Anisotropic Rabi model with a Kerr term: lowest level of a sector

A doublet (σz = ±1, σ₊ = σ₋† = |↑⟩⟨↓|) couples to an untruncated oscillator a. In units of a's quantum,
H = a†a + 0.1σz + 0.05a†²a² + 0.2(aσ₊ + a†σ₋) + 1.5(a†σ₊ + aσ₋).
Enclose the lowest energy E among the states that H connects to |0,↑⟩ (no quanta).

Bounds are rounded outwards (lower ones down, upper ones up). Gaps, misses and percentage errors come from the printed numbers.

aσ₋ annihilates |0,↑⟩, and a†σ₋ and a†σ₊ alternately generate |0,↑⟩, |1,↓⟩, |2,↑⟩, |3,↓⟩, |4,↑⟩, …. In this chain d(n) = ⟨n|H|n⟩ and β(n) = ⟨n−1|H|n⟩², counting sites from 0.
|2j,↑⟩: d(2j) = 2j + 0.1 + 0.05(2j)(2j−1) = 0.2j² + 1.9j + 0.1, β(2j) = 2.25(2j).
|2j+1,↓⟩: d(2j+1) = (2j+1) − 0.1 + 0.05(2j+1)(2j) = 0.2j² + 2.1j + 0.9, β(2j+1) = 0.04(2j+1).
Thus d = 0.1, 0.9, 2.2, 3.2, 4.7, 5.9, 7.6, 9, … and β = 0, 0.04, 4.5, 0.12, 9, 0.2, 13.5, 0.28, ….

For any weight q > 0, a link can lower the energy by at most qψ(n)² + (β/q)ψ(n−1)², by a completed square. So H ≥ diag R, with R(n) = d(n) − q(n) − β(n+1)/q(n+1) and q(0) = 0. The weights q(2j) = 1.25(2j) and q(2j+1) = 0.0625(2j+1) give
R(2j) = 0.2j² + 1.9j + 0.1 − 1.25(2j) − 0.64 = 0.2j² − 0.6j − 0.54,
R(2j+1) = 0.2j² + 2.1j + 0.9 − 0.0625(2j+1) − 1.8 = 0.2j² + 1.975j − 0.9625.
So R = −0.54, −0.9625, −0.94, 1.2125, −0.94, … and E ≥ R(1) = −0.9625.

Now keep sites 0 to 4 exact. For the tail, q(2j) = 1.25(2j) and q(2j+1) = 0.64(2j+1) give
R(2j) = 0.2j² + 1.9j + 0.1 − 1.25(2j) − 0.0625 = 0.2j² − 0.6j + 0.0375,
R(2j+1) = 0.2j² + 2.1j + 0.9 − 0.64(2j+1) − 1.8 = 0.2j² + 0.82j − 1.54.
Beyond site 4, R(n) ≥ R(6) = 0.0375 ≥ x = −0.72, so there the pivots of H − x, eliminated inwards by p(n) = d(n) − x − β(n+1)/p(n+1), are at least q(n). From q(5) = 3.2, rounding down:
p(4): 5.42 − 0.2/3.2 → 5.357
p(3): 3.92 − 9/5.357 → 2.239
p(2): 2.92 − 0.12/2.239 → 2.866
p(1): 1.62 − 4.5/2.866 → 0.049
p(0): 0.82 − 0.04/0.049 → 0.003
All are positive, so E ≥ −0.72. The state ψ = (5, −20, 15, −2, 1) has Σψ² = 655 and Σdψ² = 2.5 + 360 + 495 + 12.8 + 4.7 = 875, and the links subtract 2(100√0.04 + 300√4.5 + 30√0.12 + 2√9) ≥ 1345.57, so ⟨H⟩ ≤ (875 − 1345.57)/655 ≤ −0.718.

The coupling lowers the level by S = d(0) − E ≈ 0.819. Each row is a separate certificate, whose pivots keep more digits than the worked ones.
last site kept | lower (pivots) | upper (chain cut there) | gap/S | time
1 | −0.94 | 0.06 | 1.2 | 5 ms
2 | −0.723 | −0.701 | 0.027 | 4 ms
3 | −0.7203 | −0.7114 | 0.011 | 4 ms
4 | −0.71919 | −0.71903 | 2.0e-4 | 4 ms
6 | −0.71912932 | −0.71912907 | 3.1e-7 | 10 ms
7 | −0.719129212 | −0.719129185 | 3.3e-8 | 3 ms

The bound −0.9625 misses by 30% of S, of which 17% is ⟨R⟩ − R(1) and 83% the dropped squares. Uncertified, ⟨a†a⟩ ≈ 1.32 and ⟨σz⟩ ≈ −0.247.

Second-order perturbation theory about site 0 gives 0.1 − 0.04/0.8 ≈ 0.050, which is too high by 94% of S. Fourth order adds (0.04/0.8²)(0.04/0.8 − 4.5/2.1) ≈ −0.131, and the sum, −0.081, is too high by 78% of S. Without the even links (rotating-wave approximation) the lowest level is in the pair |0,↑⟩, |1,↓⟩, at 0.5 − √(0.4² + 0.04) ≈ 0.0528, which is too high by 94% of S.

With the couplings scaled by λ, new round weights, and the miss and S taken from each row's upper bound:
λ | bound from the least R | E | its miss/S
0.25 | 0.09500 | [0.09626, 0.09627] | 34%
0.5 | 0.06000 | [0.06697, 0.06698] | 21%
1.5 | −2.555 | [−1.787, −1.786] | 41%
2 | −4.79 | [−2.94, −2.93] | 61%
3 | −8.85 | [−5.78, −5.77] | 52%